Casimir inequalities for the spin-1 Heisenberg chain of linked pentagons

Each cell n ∈ ℤ has spins aₙ, bₙ, cₙ, dₙ and fₙ of length 1 (ħ = 1), and

H = Σₙ [2 (aₙ·bₙ + bₙ·dₙ + dₙ·fₙ + aₙ·cₙ + cₙ·fₙ) + 3 fₙ·aₙ₊₁].

Bound the ground-state energy per cell, e, in exact rationals by adding angular momenta.

Bounds and percentage ranges are rounded outwards (lower ends down, upper ends up). The gap and percentages come from the printed bounds.

Averaged over n, let x = ⟨aₙ·bₙ + dₙ·fₙ⟩/2, y = ⟨bₙ·dₙ⟩, z = ⟨aₙ·cₙ + cₙ·fₙ⟩/2 and u = ⟨fₙ·aₙ₊₁⟩, so that e = 4x + 2y + 4z + 3u. A block here is two groups of spins, with one coupling inside each and one between them. The pairs in a group of total length A add up to [A(A + 1) − Σs(s + 1)]/2, and groups of lengths A ≥ B have a scalar product in [−B(A + 1), AB]. A block's lowest level, averaged over its images under the lattice's symmetries, is a linear inequality on the means, and a linear program combines these.

Single bonds give x ≥ −2, y ≥ −2, z ≥ −2 and u ≥ −2, so e ≥ −8 − 4 − 8 − 6 = −26.

Blocks of three spins:
- b₁·(a₁ + d₁) ≥ −1×(2 + 1), so x + y ≥ −3 (the last optimum had −4).
- a₁·(b₁ + c₁) ≥ −1×(2 + 1), so x + z ≥ −3 (was −4).
- f₁·(d₁ + a₂) ≥ −1×(2 + 1), so x + u ≥ −3 (was −4).
- f₁·(c₁ + a₂) ≥ −1×(2 + 1), so z + u ≥ −3 (was −4).
Then e = 2(x + y) + (3/2)(x + z) + (1/2)(x + u) + (5/2)(z + u) ≥ −6 − 9/2 − 3/2 − 15/2 = −39/2 = −19.5. An optimal point is x = −3/2, y = −3/2, z = −3/2, u = −3/2.

Blocks of up to four spins:
- f₁·(c₁ + d₁ + a₂) ≥ −1×(3 + 1), so x + z + u ≥ −4 (was −9/2).
- c₁·(a₁ + f₁) ≥ −1×(2 + 1), so z ≥ −3/2.
Then e = 2(x + y) + 2(x + z + u) + z + (z + u) ≥ −6 − 8 − 3/2 − 3 = −37/2 = −18.5. An optimal point is x = −1, y = −2, z = −3/2, u = −3/2. Such blocks of five or six gain nothing in x, y, z and u alone.

Bring in the uncoupled p = ⟨bₙ·cₙ + cₙ·dₙ⟩/2, q = ⟨dₙ·aₙ₊₁ + fₙ·bₙ₊₁⟩/2 and r = ⟨cₙ·aₙ₊₁ + fₙ·cₙ₊₁⟩/2, which must cancel in the end:
- With c₁ + d₁ + a₂ of length 0, 1, 2 or 3, 3 f₁·(c₁ + d₁ + a₂) + c₁·d₁ + c₁·a₂ + d₁·a₂ is at least 0 − 3 = −3, −6 − 2 = −8, −9 + 0 = −9 or −12 + 3 = −9, so 3x + 3z + 3u + p + q + r ≥ −9.
- With b₁ + d₁ of length 0, 1 or 2, −c₁·(b₁ + d₁) + b₁·d₁ is at least 0 − 2 = −2, −1 − 1 = −2 or −2 + 1 = −1, so y − 2p ≥ −2.
- With c₁ + d₁ of length 0, 1 or 2, −2 a₂·(c₁ + d₁) + c₁·d₁ is at least 0 − 2 = −2, −2 − 1 = −3 or −4 + 1 = −3, so p − 2q − 2r ≥ −3.
Then e = (x + y) + (3x + 3z + 3u + p + q + r) + (1/4)y + (3/4)(y − 2p) + z + (1/2)(p − 2q − 2r) ≥ −3 − 9 − 1/2 − 3/2 − 3/2 − 3/2 = −17. An optimal point is x = −1, y = −2, z = −3/2, u = −1, p = 0, q = 1, r = 1/2.

Bring in the uncoupled t = ⟨aₙ·dₙ + bₙ·fₙ⟩/2, which must cancel in the end:
- With b₁ + d₁ of length 0, 1 or 2, a₁·(b₁ + d₁) + 2 b₁·d₁ is at least 0 − 4 = −4, −2 − 2 = −4 or −3 + 2 = −1, so x + 2y + t ≥ −4.
- With b₁ + d₁ of length 0, 1 or 2, (a₁ + f₁)·(b₁ + d₁) + 3 b₁·d₁ is at least 0 − 6 = −6, −3 − 3 = −6 or −6 + 3 = −3, so 2x + 3y + 2t ≥ −6.
- With a₁ + c₁ of length 0, 1 or 2, −d₁·(a₁ + c₁) + a₁·c₁ is at least 0 − 2 = −2, −1 − 1 = −2 or −2 + 1 = −1, so z − p − t ≥ −2.
Then e = (1/2)(x + 2y + t) + (1/4)(2x + 3y + 2t) + (3x + 3z + 3u + p + q + r) + (1/4)(y − 2p) + (z − p − t) + (1/2)(p − 2q − 2r) ≥ −2 − 3/2 − 9 − 1/2 − 2 − 3/2 = −33/2 = −16.5. An optimal point is x = −1/2, y = −2, z = −3/2, u = −3/2, p = 0, q = 1/2, r = 1, t = 1/2.

All two-group blocks of up to six among seven consecutive spins (ordered a₁, b₁, c₁, d₁, f₁, a₂, …), with 18 unknowns, stay at −33/2. The uncoupled p, q, r and t were picked with hindsight, by trying subsets of the means in this program's certificate.

From above, take products of blocks in which two groups at full length are coupled to their least total spin. The projection theorem gives the moments, and a bond between blocks has their product. Periods of 1 and 2 cells were searched.
- Single spins, repeated every cell: point a₁, d₁ up and b₁, c₁, f₁ down. Then x = −1, y = −1, z = (−1 + 1)/2 = 0 and u = −1, so e ≤ −9.
- Pairs, repeated every two cells: couple b₁ with d₁ to a singlet, so that ⟨b₁·d₁⟩ = −2; likewise b₂ with d₂; point a₁, f₁, c₂ up and c₁, a₂, f₂ down. Then x = 0, y = −2, z = −1 and u = −1, so e ≤ −11.
- Up to five spins, repeated every two cells: couple b₁ with d₁ to a singlet, so that ⟨b₁·d₁⟩ = −2; likewise b₂ with d₂; couple f₁ + c₂ (spin 2) with a₂ to total spin 1, pointing down, so that, for example, ⟨f₁·a₂⟩ = −3/2, ⟨fᶻ₁⟩ = −3/4 and ⟨aᶻ₂⟩ = 1/2; likewise f₂ + c₃ with a₃, pointing up. Then x = 0, y = −2, z = (−2×3/2 − 2×9/16)/4 = −33/32 and u = −3/2, so e ≤ −101/8 = −12.625.

Numerically, locally translation-invariant density matrices on 7 spins certify e ≥ −15.547 (0.3 s for the best cluster tried), and a matrix-product state of bond dimension 32 certifies e ≤ −15.359 (1 s). The gap between the rational bounds −33/2 and −101/8 is 3.88, about 25% of |e| ≈ 15.359. By the numerical bounds, the rational lower bound's own error is 24 to 30% of that gap.

The matrix-product state has x = −1.110, y = −1.331, z = −1.113, u = −1.269, p = 0.289, q = 0.682, r = 0.687 and t = 0.316 (uncertified). Its excess over −33/2 is the sum of each inequality's slack times its multiplier:

inequality | slack | multiplier | product
x + 2y + t ≥ −4 | 0.544 | 1/2 | 0.272
2x + 3y + 2t ≥ −6 | 0.419 | 1/4 | 0.105
3x + 3z + 3u + p + q + r ≥ −9 | 0.182 | 1 | 0.182
y − 2p ≥ −2 | 0.091 | 1/4 | 0.023
z − p − t ≥ −2 | 0.282 | 1 | 0.282
p − 2q − 2r ≥ −3 | 0.551 | 1/2 | 0.276

These products, from the rounded means, add up to 1.140.

With coupling J on the u bonds, e = 4x + 2y + 4z + Ju. Leaving out the uncoupled pairs, the inequalities above give:

J | optimal x, y, z, u | e ≥
0 to 2 | −3/2, −3/2, −3/2, −1 | −15 − J
2 to 4 | −1, −2, −3/2, −3/2 | −14 − (3/2)J
4 to 8 | −1, −2, −1, −2 | −12 − 2J